Thermal correlation of the spin-½ transverse-field Ising antiferromagnet on the alternating chain at T = 3

The infinite alternating chain has sites A and B in each cell (x). With a bare letter meaning cell 0, the bonds of type 1 are the translates of A–B; those of type 2 are the translates of A–B(−1). Each site has Pauli matrices X, Y, Z, and H is the sum of XᵢXⱼ over bonds of type 1, (1/2) XᵢXⱼ over bonds of type 2 and −Zᵢ over sites. Bound ⟨X₁X₂⟩, where spin 1 is on A and spin 2 is on B, in any equilibrium state at temperature T = 3 that has all of H's symmetries.

Bounds are rounded outwards (lower ones down, upper ones up), unless marked "about". Gaps come from the printed numbers.

In equilibrium no local operator a can lower the free energy, which gives the energy–entropy balance ⟨a†[H,a]⟩/T ≥ ⟨a†a⟩ ln(⟨a†a⟩/⟨aa†⟩). The right side is convex, and so at least its tangent (1 + t)⟨a†a⟩ − c⟨aa†⟩ whenever c ≥ eᵗ.

Number the nearby sites 3 = B(−1), 4 = A(1). Then [H, X₁] = −2iY₁ and [H, Z₁] = −2iY₁X₂ − iY₁X₃, and so on. Symmetry, with complex conjugation, reduces the averages needed below to m₁ = ⟨X₁X₂⟩, m₂ = ⟨Y₁Y₂⟩, m₃ = ⟨Z₁Z₂⟩, m₄ = ⟨X₁X₃⟩, m₅ = ⟨X₂X₃⟩, m₆ = ⟨Z₁⟩ and m₇ = ⟨Z₁X₂X₃⟩. Each inequality is scaled to whole numbers.

For a lower bound:
a = Z₂ − iX₁Y₂ + iY₁X₂ − Z₁ has ⟨a†a⟩ = 4 − 4m₁ − 4m₂ − 4m₃, ⟨aa†⟩ = 4 + 4m₁ + 4m₂ − 4m₃ and ⟨a†[H,a]⟩ = 8 − 8m₁ − 8m₂ − 8m₃ − 4m₄ + 4m₅, and with t = 1, c = 11/4 gives 17 + 49m₁ + 49m₂ − 17m₃ − 4m₄ + 4m₅ ≥ 0.
a = X₂ − iY₂ + X₁Z₂ has ⟨a†a⟩ = 3 − 2m₁ + 2m₆, ⟨aa†⟩ = 3 + 2m₁ − 2m₆ and ⟨a†[H,a]⟩ = 8 − 6m₁ − 2m₂ − 2m₄ + 2m₅ + 8m₆ + m₇, and with t = 3/2, c = 9/2 gives 26 + 36m₁ − 2m₂ − 2m₄ + 2m₅ − 34m₆ + m₇ ≥ 0.
a = Z₂ − iX₁Y₂ − iY₁X₂ + Z₁ has ⟨a†a⟩ = 4 − 4m₁ + 4m₂ + 4m₃, ⟨aa†⟩ = 4 + 4m₁ − 4m₂ + 4m₃ and ⟨a†[H,a]⟩ = 8 − 8m₁ + 8m₂ + 8m₃ − 4m₄ + 4m₅ + 16m₆, and with t = 3/2, c = 9/2 gives 8 + 19m₁ − 19m₂ + 8m₃ − m₄ + m₅ + 4m₆ ≥ 0.
a = −iY₂ + X₁Z₂ − iY₁ + Z₁X₂ has ⟨a†a⟩ = 4 − 4m₁ + 4m₂ + 4m₃, ⟨aa†⟩ = 4 + 4m₁ + 4m₂ − 4m₃ and ⟨a†[H,a]⟩ = 8 − 8m₁ + 8m₂ + 8m₃ − 4m₄ + 4m₅ + 16m₆, and with t = 3/2, c = 9/2 gives 8 + 19m₁ + 8m₂ − 19m₃ − m₄ + m₅ + 4m₆ ≥ 0.
The positive operator (1 − X₂X₃)(1 + X₁X₃) gives 1 − m₁ + m₄ − m₅ ≥ 0.
Added with weights 9, 3, 24, 2, 68, these make 507 + 975m₁ − 5m₂ + m₃ + 2m₆ + 3m₇ ≥ 0. As no m exceeds 1 in size, m₁ ≥ −518/975, about −0.531.

For an upper bound:
a = Z₂ + iX₁Y₂ + Z₁ has ⟨a†a⟩ = 3 + 2m₁ − 2m₂ + 2m₃, ⟨aa†⟩ = 3 − 2m₁ + 2m₂ + 2m₃ and ⟨a†[H,a]⟩ = −4 − 6m₁ + 4m₂ − 4m₃ − 3m₄ − 2m₅ + 4m₆, and with t = 0, c = 1 gives −4 − 18m₁ + 16m₂ − 4m₃ − 3m₄ − 2m₅ + 4m₆ ≥ 0.
a = Z₂ + iX₁Y₂ − iY₁X₂ − Z₁ has ⟨a†a⟩ = 4 + 4m₁ + 4m₂ − 4m₃, ⟨aa†⟩ = 4 − 4m₁ − 4m₂ − 4m₃ and ⟨a†[H,a]⟩ = −8 − 8m₁ − 8m₂ + 8m₃ − 4m₄ − 4m₅, and with t = −1/8, c = 23/26 gives −205 − 757m₁ − 757m₂ + 205m₃ − 104m₄ − 104m₅ ≥ 0.
a = X₂ − iY₂ − X₁Z₂ has ⟨a†a⟩ = 3 + 2m₁ + 2m₆, ⟨aa†⟩ = 3 − 2m₁ − 2m₆ and ⟨a†[H,a]⟩ = −2m₁ + 2m₂ − 2m₄ − 2m₅ + 4m₆ − m₇, and with t = 1/4, c = 9/7 gives 9 − 482m₁ + 56m₂ − 56m₄ − 56m₅ − 314m₆ − 28m₇ ≥ 0.
The positive operator (1 + X₂X₃)(1 + X₁X₃) gives 1 + m₁ + m₄ + m₅ ≥ 0.
Added with weights 225, 5, 3, 1125, these make −773 − 8156m₁ − 17m₂ + 125m₃ − 238m₄ − 13m₅ − 42m₆ − 84m₇ ≥ 0. As no m exceeds 1 in size, m₁ ≤ −127/4078, about −0.031.

Imposing this for every a on k connected sites, at 12 equally spaced t up to ±1.1, with stationarity and positive density matrices on k + 1 sites, is a semidefinite program. Gaps are relative to the size of a 14-site cluster's uncertified −0.30.
k | shapes of k sites | unknown averages | m₁ ≥ | m₁ ≤ | gap | time
1 | 1 | 7 | −0.986 | 0.476 | 487% | 0.2 s
2 | 2 | 17 | −0.378 | −0.247 | 44% | 0.2 s
3 | 1 | 67 | −0.330 | −0.274 | 19% | 0.8 s

At k = 3, the range is [−1.000, 1.000] without the balance inequalities, [−0.524, −0.273] with only the negative t, [−0.331, −0.213] with only the positive t, and [−0.334, −0.271] with four t up to ±0.9. Leaving out stationarity gives [−0.351, −0.252]. At other temperatures, with the t spaced to suit, it is [−0.085, −0.081] at T = 12, [−0.170, −0.155] at T = 6, [−0.546, −0.399] at T = 3/2 and [−0.640, −0.439] at T = 3/4.